A particle in a polyiamond of 23 triangles

▲A ·· ▲B ▼C ▲D ▼E ▲F ▼G ··
▼H ▲I ▼J ▲K ▼L ▲M ▼N ▲O ··
▲P ▼Q ▲R ▼S ▲T ▼U ·· ▼V ▲W

These equilateral triangles of side 1 are joined along their common edges. Bound the lowest eigenvalue λ₁ of the continuum −∇² with hard walls. How fast do the bounds converge?

Bounds are rounded outwards (lower ones down, upper ones up), and the tabulated levels μ are rounded down. Gaps and errors come from the printed numbers.

The area is 23√3/4, so Faber–Krahn gives λ₁ ≥ 1.824. Along the three lattice directions, chord lengths ℓ are at most (4, 3, 3) in I, J, K, L, M and N; (3, 3, 3) in B, C, D, E, F, Q, R, S, T and U; (4, 3, 1) in H and O. Each chord costs at least π²/ℓ², |∇ψ|² is 2/3 of the three squared derivatives' sum, and no triangle, listed or not, has a smaller Σ1/ℓ² than the first, so λ₁ ≥ (2π²/3)(1/16 + 1/9 + 1/9) ≥ 1.873.

Crouzeix–Raviart functions are linear on each triangle and match only at edge midpoints. Their lowest level μ obeys μu = 16u − 4s, where s sums u over the other edges of an edge's two triangles. By Collatz–Wielandt, the largest s/u for any positive u on the 26 inner edges bounds μ from below:

edge | u | s | s/u ≤
AH | 10 | 33 | 3.300
BC | 26 | 47 + 41 = 88 | 3.385
BJ | 47 | 26 + 58 + 77 = 161 | 3.426
CD | 41 | 26 + 42 + 72 = 140 | 3.415
DE | 42 | 41 + 72 + 31 = 144 | 3.429
DL | 72 | 41 + 42 + 87 + 77 = 247 | 3.431
EF | 31 | 42 + 22 + 42 = 106 | 3.420
FG | 22 | 31 + 42 = 73 | 3.319
FN | 42 | 31 + 22 + 58 + 33 = 144 | 3.429
HI | 33 | 10 + 58 + 42 = 110 | 3.334
IJ | 58 | 47 + 33 + 42 + 77 = 199 | 3.432
IQ | 42 | 33 + 58 + 22 + 31 = 144 | 3.429
JK | 77 | 47 + 58 + 87 + 72 = 264 | 3.429
KL | 87 | 72 + 77 + 72 + 77 = 298 | 3.426
KS | 72 | 77 + 87 + 42 + 41 = 247 | 3.431
LM | 77 | 72 + 87 + 58 + 47 = 264 | 3.429
MN | 58 | 42 + 77 + 47 + 33 = 199 | 3.432
MU | 47 | 77 + 58 + 26 = 161 | 3.426
NO | 33 | 42 + 58 + 11 = 111 | 3.364
OV | 11 | 33 + 4 = 37 | 3.364
PQ | 22 | 42 + 31 = 73 | 3.319
QR | 31 | 42 + 22 + 42 = 106 | 3.420
RS | 42 | 72 + 31 + 41 = 144 | 3.429
ST | 41 | 72 + 42 + 26 = 140 | 3.415
TU | 26 | 47 + 41 = 88 | 3.385
VW | 4 | 11 | 2.750

So μ ≥ 16 − 4×199/58 = 66/29, from IJ and MN. Liu's bound 1/λ₁ ≤ 1/μ + (0.1893h)² allows for what such functions miss on triangles of side h. With h = 1 it gives λ₁ ≥ 2.104. From above, take a continuous piecewise linear ψ with these values on the lattice with h = 1/2, where dots lie on the wall:

     ·       ·   ·   ·   ·   ·   ·   ·
   ·   ·   ·   7  10   9   6   3   ·
 ·   1   ·  10  16  17  13   7   ·
   ·   4  10  17  20  17  10   4   ·
     ·   7  13  17  16  10   ·   1   ·
   ·   3   6   9  10   7   ·   ·   0   ·
 ·   ·   ·   ·   ·   ·   ·       ·   ·   ·

With Σψ² = 3488 and Σψψ′ = 8786 over neighbouring pairs, λ₁ ≤ 32(10464 − 8786)/(10464 + 8786) ≤ 2.790. On finer meshes, the same two methods give:

h | edges | μ | lower | upper | gap/upper | time
1/2 | 121 | 2.48938 | 2.4350 | 2.7828 | 12% | 20 ms
1/4 | 518 | 2.5563 | 2.5417 | 2.6577 | 4.4% | 30 ms
1/8 | 2140 | 2.58161 | 2.57788 | 2.61873 | 1.6% | 60 ms
1/16 | 8696 | 2.59136 | 2.59042 | 2.60566 | 0.58% | 0.6 s (also bounding λ₂ to λ₅)

Given λ₂ ≥ 5.14 from the last mesh, Lehmann–Goerisch with 1981 quartic functions narrows this to 2.597922 ≤ λ₁ ≤ 2.597984.

Against λ₁ ≈ 2.59795, halving h divides the lower bound's error by 2.90, 2.80 and 2.67 in turn, and the upper bound's by 3.09, 2.88 and 2.70. The widest corners are 300°, where ψ grows as r^(3/5), so the factor should tend to 2^(6/5) = 2.30 rather than 4.